Necessary and sufficient conditions for the well e^(−r) + 2e^(−8r) to bind

In the continuum in three dimensions, H = −∇² − g v(r) (ħ = 1, mass ½), with v(r) = e^(−r) + 2e^(−8r). For angular momenta ℓ = 0, 1, 2, 3, 4, 7 and 15, bound the coupling at which the first bound state appears.

Bounds and their coefficients are rounded outwards (lower bounds down, sufficient couplings up). The table of lower bounds and the errors come from the printed numbers.

With t = ln r and λ = ℓ + ½, a sector binds exactly when some w(t), which stands for √r times the radial function, has ∫(w′² + λ²w²) dt < g∫q w² dt, where q = r²v. Hölder's inequality and the sharp Sobolev inequality on the line then require g^p I(p) ≥ C(2λ)^(2p−1), with I(p) = ∫q^p dt and C = p^p Γ(p)²/((p − 1)^(p−1) Γ(2p)) (Glaser–Martin–Grosse–Thirring). p = 1 is Bargmann's condition.

I(1) = ∫ [r e^(−r) + 2r e^(−8r)] dr = 1 + 1/32 = 33/32 = 1.03125, so g ≥ 64λ/33
I(5/4) = ∫ r^(3/2) (e^(−r) + 2e^(−8r))^(5/4) dr ≈ 0.778745, so g ≥ 3.1495λ^(6/5)
I(3/2) = ∫ r²(e^(−r) + 2e^(−8r))^(3/2) dr ≈ 0.603100, so g ≥ 3.5775λ^(4/3)
I(2) = ∫ [r³e^(−2r) + 4r³e^(−9r) + 4r³e^(−16r)] dr = 3/8 + 8/2187 + 3/8192 = 6790561/17915904 ≈ 0.379024, so g ≥ 3.7511λ^(3/2)
I(3) = ∫ [r⁵e^(−3r) + 6r⁵e^(−10r) + 12r⁵e^(−17r) + 8r⁵e^(−24r)] dr = 40/243 + 9/12500 + 1440/24137569 + 5/995328 ≈ 0.1653937, so g ≥ 3.5178λ^(5/3)
I(4) = ∫ [r⁷e^(−4r) + 8r⁷e^(−11r) + 24r⁷e^(−18r) + 32r⁷e^(−25r) + 16r⁷e^(−32r)] dr ≈ 0.0771045, so g ≥ 3.2562λ^(7/4)
I(6) = ∫ [r¹¹e^(−6r) + 12r¹¹e^(−13r) + 60r¹¹e^(−20r) + 160r¹¹e^(−27r) + 240r¹¹e^(−34r) + 192r¹¹e^(−41r) + 64r¹¹e^(−48r)] dr ≈ 0.0183587, so g ≥ 2.9048λ^(11/6)
p → ∞ is Hardy's bound. q peaks at r ≈ 2.00, where dq/dr = −r(r − 2)e^(−r) − 4r(4r − 1)e^(−8r) vanishes, and q ≤ 0.54135 gives g ≥ 1.8472λ².

The resulting lower bounds on g are:
ℓ | p = 1 | 5/4 | 3/2 | 2 | 3 | 4 | 6 | ∞
0 | 0.969 | 1.370 | 1.419 | 1.32 | 1.10 | 0.968 | 0.815 | 0.461
1 | 2.90 | 5.12 | 6.14 | 6.89 | 6.91 | 6.62 | 6.10 | 4.15
2 | 4.84 | 9.45 | 12.1 | 14.8 | 16.19 | 16.18 | 15.58 | 11.5
3 | 6.78 | 14.1 | 19.0 | 24.5 | 28.38 | 29.162 | 28.87 | 22.6
4 | 8.72 | 19.1 | 26.5 | 35.8 | 43.1 | 45.27 | 45.77 | 37.4
7 | 14.5 | 35.3 | 52.5 | 77.0 | 101 | 110.6 | 116.7 | 103
15 | 30.0 | 84.4 | 138 | 228 | 338 | 394 | 441 | 443

As v never rises, the s wave also needs √g ∫√v dr ≥ π/2 (Calogero–Cohn), and ∫√v dr ≈ 2.11141 gives g ≥ 0.55. Martin's s-wave condition is g² ∫v dr ∫r²v dr ≥ 1. Here ∫v dr = 1 + 1/4 = 5/4 = 1.25 and ∫r²v dr = 2 + 1/128 = 257/128 ≈ 2.00781, so g ≥ 0.63.

Any trial w gives a sufficient coupling, the left side's integral over the right's. Calogero's has a kink at r = R, and the Sobolev optimizers are smooth.
ℓ = 0: √min(r/R, R/r) with R = 1.8 gives 1/0.60119, or 1.67. √sech(ln(r/1.7)) gives (3π/8)/0.822354, or 1.4326.
ℓ = 1: min(r/R, R/r)^(3/2) with R = 1.9 gives 3/0.30889, or 9.72. sech(3 ln(r/1.8)/2) gives 4/0.562657, or 7.110.
ℓ = 2: min(r/R, R/r)^(5/2) with R = 2 gives 5/0.20212, or 24.8. sech²(5 ln(r/1.9)/4) gives 8/0.489167, or 16.355.
ℓ = 3: min(r/R, R/r)^(7/2) with R = 2 gives 7/0.14895, or 47.0. sech³(7 ln(r/1.9)/6) gives (64/5)/0.437015, or 29.290.
ℓ = 4: min(r/R, R/r)^(9/2) with R = 2 gives 9/0.11750, or 76.6. sech⁵(9 ln(r/1.9)/10) gives (1536/77)/0.433998, or 45.964.
ℓ = 7: min(r/R, R/r)^(15/2) with R = 2 gives 15/0.071552, or 210. sech⁸(15 ln(r/1.9)/16) gives (98304/2431)/0.342562, or 118.05.
ℓ = 15: min(r/R, R/r)^(31/2) with R = 2 gives 31/0.034853, or 890. sech⁸(31 ln(r/2)/16) gives (1015808/12155)/0.174764, or 478.2.

A validated node count gives the true thresholds, and relative errors are measured from the middle of its interval. The table has them for the better upper bound and for the best finite p above. Its last columns share out the latter's loss, unless that is negligible, between the two inequalities, in the true state (uncertified).
ℓ | between | upper bound's error | p | its error | Hölder's share | Sobolev's
0 | 1.43035 and 1.43036 | 0.16% | 3/2 | 0.79% | 85% | 15%
1 | 7.0327 and 7.0328 | 1.1% | 3 | 1.7% | 63% | 37%
2 | 16.2997 and 16.2998 | 0.34% | 3 | 0.67% | 66% | 34%
3 | 29.2474 and 29.2475 | 0.15% | 4 | 0.29% | 67% | 33%
4 | 45.8829 and 45.8830 | 0.18% | 6 | 0.25% | 60% | 40%
7 | 117.940 and 117.941 | 0.093% | 6 | 1.1% | 54% | 46%
15 | 472.62 and 472.63 | 1.2% | 6 | 6.7% | 53% | 47%